Stretching zero-point energy of cyclopropanecarboxamide

Consider the 7 bonds to hydrogen of cyclopropanecarboxamide (SMILES NC(=O)C1CC1), with the dihedral O–C–C–H near 180°, leaving out all other motion: 1 is C–H (1.094 Å, a = 1.95 Å⁻¹); 2 and 3 are C–H (1.093 Å, a = 1.93 Å⁻¹); 4 and 5 are C–H (1.093 Å, a = 1.92 Å⁻¹); 6 is N–H (1.010 Å, a = 2.13 Å⁻¹); 7 is N–H (1.013 Å, a = 2.12 Å⁻¹). With Δrᵢ a bond's extension and aᵢ its Morse parameter, let xᵢ = aᵢΔrᵢ ∈ ℝ, pᵢ = −i∂/∂xᵢ and yᵢ = 1 − exp(−xᵢ). Wilson's kinetic matrix and B3LYP/def2-SVP force constants, rounded and without couplings under 0.4%, give symmetric matrices g and f. In cm⁻¹, H = p·gp + y·fy, with

p·gp = 68.9p₁² + 67.5(p₂² + p₃²) + 66.8(p₄² + p₅²) + 81.3p₆² + 80.6p₇² − 4.5(p₂p₄ + p₃p₅) − 5.3p₆p₇,
y·fy = 36100y₁² + 37500(y₂² + y₃²) + 38200(y₄² + y₅²) + 41600(y₆² + y₇²) − 560y₆y₇.

Bound its lowest eigenvalue E. All claims are about this model, not about experiment.

Bounds, including any figure marked "at least", are rounded outwards (lower ones down, upper ones up); within lower bounds, ε and d·η/2 are rounded up, and the bonds' energies down. The percentages below come from the printed numbers.

Uncoupled, each bond would be a Morse oscillator with energy √(gᵢᵢfᵢᵢ) − gᵢᵢ/4, in all 1559.889 + 2·1574.115 + 2·1580.723 + 1818.718 + 1810.959 = 11499.242. Since |2gᵢⱼpᵢpⱼ| ≤ ε(gᵢᵢpᵢ² + gⱼⱼpⱼ²) for ε = |gᵢⱼ|/√(gᵢᵢgⱼⱼ), and likewise for f, paying for the cross terms leaves the shares (1, 0.966, 0.966, 0.966, 0.966, 0.967, 0.967) of the gᵢᵢ and (1, 1, 1, 1, 1, 0.993, 0.993) of the fᵢᵢ. So E ≥ 1559.88 + 2·1547.4 + 2·1553.89 + 1782.44 + 1774.84 = 11319.74, and with one quantum in bond 2 the next level is at least 14316.75.

Completing a square with any vector field F(x) gives p·gp ≥ div F − F·g⁻¹F. Take F = N(y − η) for a matrix N with diagonal d, so that div F = Σdᵢ(1 − yᵢ), and put η = f⁻¹d/2. What remains is a quadratic form, and

E ≥ tr N − d·η/2 whenever f − Nᵀg⁻¹N ⪰ 0.

For N = diag(1577.1, 1564, 1564, 1570.5, 1570.5, 1802.7, 1794.7) that matrix has the pivots 0.662, 1220, 1220, 1.95, 1.95, 1590, 0.472, and E ≥ 11443.5 − 121.28. The choice N = √(gf) makes the matrix vanish. Its trace is half the sum of the harmonic frequencies 3134.2, 3134.2, 3154.2, 3241.8, 3241.8, 3597.0, 3742.7, which before their rounding is at least 11622.8873. It has d = (1577.11, 1590.77, 1590.77, 1597.20, 1597.20, 1838.89, 1830.95) and η = (0.0218, 0.0212, 0.0212, 0.0209, 0.0209, 0.0223, 0.0222), whose unrounded values give d·η/2 ≤ 125.0986.

From above, take the product of exp(−bᵢ(1 − mᵢ)xᵢ + bᵢyᵢ), with b = (22.89, 23.57, 23.57, 23.91, 23.91, 22.62, 22.72) and means ⟨y⟩ = m = (0.0218, 0.0212, 0.0212, 0.0209, 0.0209, 0.0223, 0.0222). Its energy is 5686.71 (kinetic) + 5687.11 (variances) + 125.15 (m·fm). Ritz's method multiplies it by polynomials in y. Each distance below is to the best opposite bound, 11497.797402 or 11497.797404, relative to the anharmonic correction 125.0986.

method | bound | distance | time
N diagonal | ≥ 11322.22 | 140% | 30 ms
N on bonds that meet (13 entries) | ≥ 11497.7887 | 0.0070% | 30 ms
N full (49 entries) | ≥ 11497.7887 | 0.0070% | 8 ms
degree 0 (1 function) | ≤ 11499.0 | 0.96% | 40 ms
degree 2 (36 functions) | ≤ 11497.815 | 0.014% | 40 ms
degree 4 (330 functions) | ≤ 11497.797420 | 1.4×10⁻⁵% | 50 ms
degree 6 (1716 functions) | ≤ 11497.797404 | 1.6×10⁻⁶% | 80 ms

Temple's inequality, with the variance 0.001179 at degree 6 and the next level's bound 14316.75, gives E ≥ 11497.797402. That beats the full N. So 11497.797402 ≤ E ≤ 11497.797404 for cyclopropanecarboxamide, and the uncoupled value is too high by at least 1.4.

Forcing some entries of N to zero, and maximizing its trace again, shows what the 5 kinds of pair with the largest |NᵢⱼNⱼᵢ| are worth; the loss is the fall in the lower bound. Couplings are relative to the geometric mean of the diagonal, and the correlation of the y's is the Ritz state's.

pairs | bonds | in g | in f | correlation | loss
(6,7) | N–H, N–H | −0.033 | −0.007 | −0.013 | 71
(2,4) (3,5) | C–H, C–H | −0.034 | 0 | −0.017 | 100
(1,2) (1,3) | C–H, C–H | 0 | 0 | 0.000 | <0.3
(1,4) (1,5) | C–H, C–H | 0 | 0 | 0.000 | <0.3
(1,6) | C–H, N–H | 0 | 0 | 0.000 | <0.3

For other masses, recalculate the full N, and the Ritz value at degree 6 with b and m adapted to the new g. A deuteron on bond 1 makes g₁₁ = 37.12 and 11086.216 ≤ E ≤ 11086.226. A deuteron on bond 2 makes g₂₂ = 36.37 and 11082.179 ≤ E ≤ 11082.189. A deuteron on bond 4 makes g₄₄ = 35.99 and 11080.341 ≤ E ≤ 11080.352. A deuteron on bond 6 makes g₆₆ = 43.39 and 11011.560 ≤ E ≤ 11011.571. A deuteron on bond 7 makes g₇₇ = 43.04 and 11013.978 ≤ E ≤ 11013.989. In this model deuterium therefore prefers bond 6 (N–H), by at least 2.4 cm⁻¹.

Gaps and ratios use the printed bounds unless stated. Intermediate decimals and uncertified values are each rounded from full precision. The final lower bound is from Temple's inequality.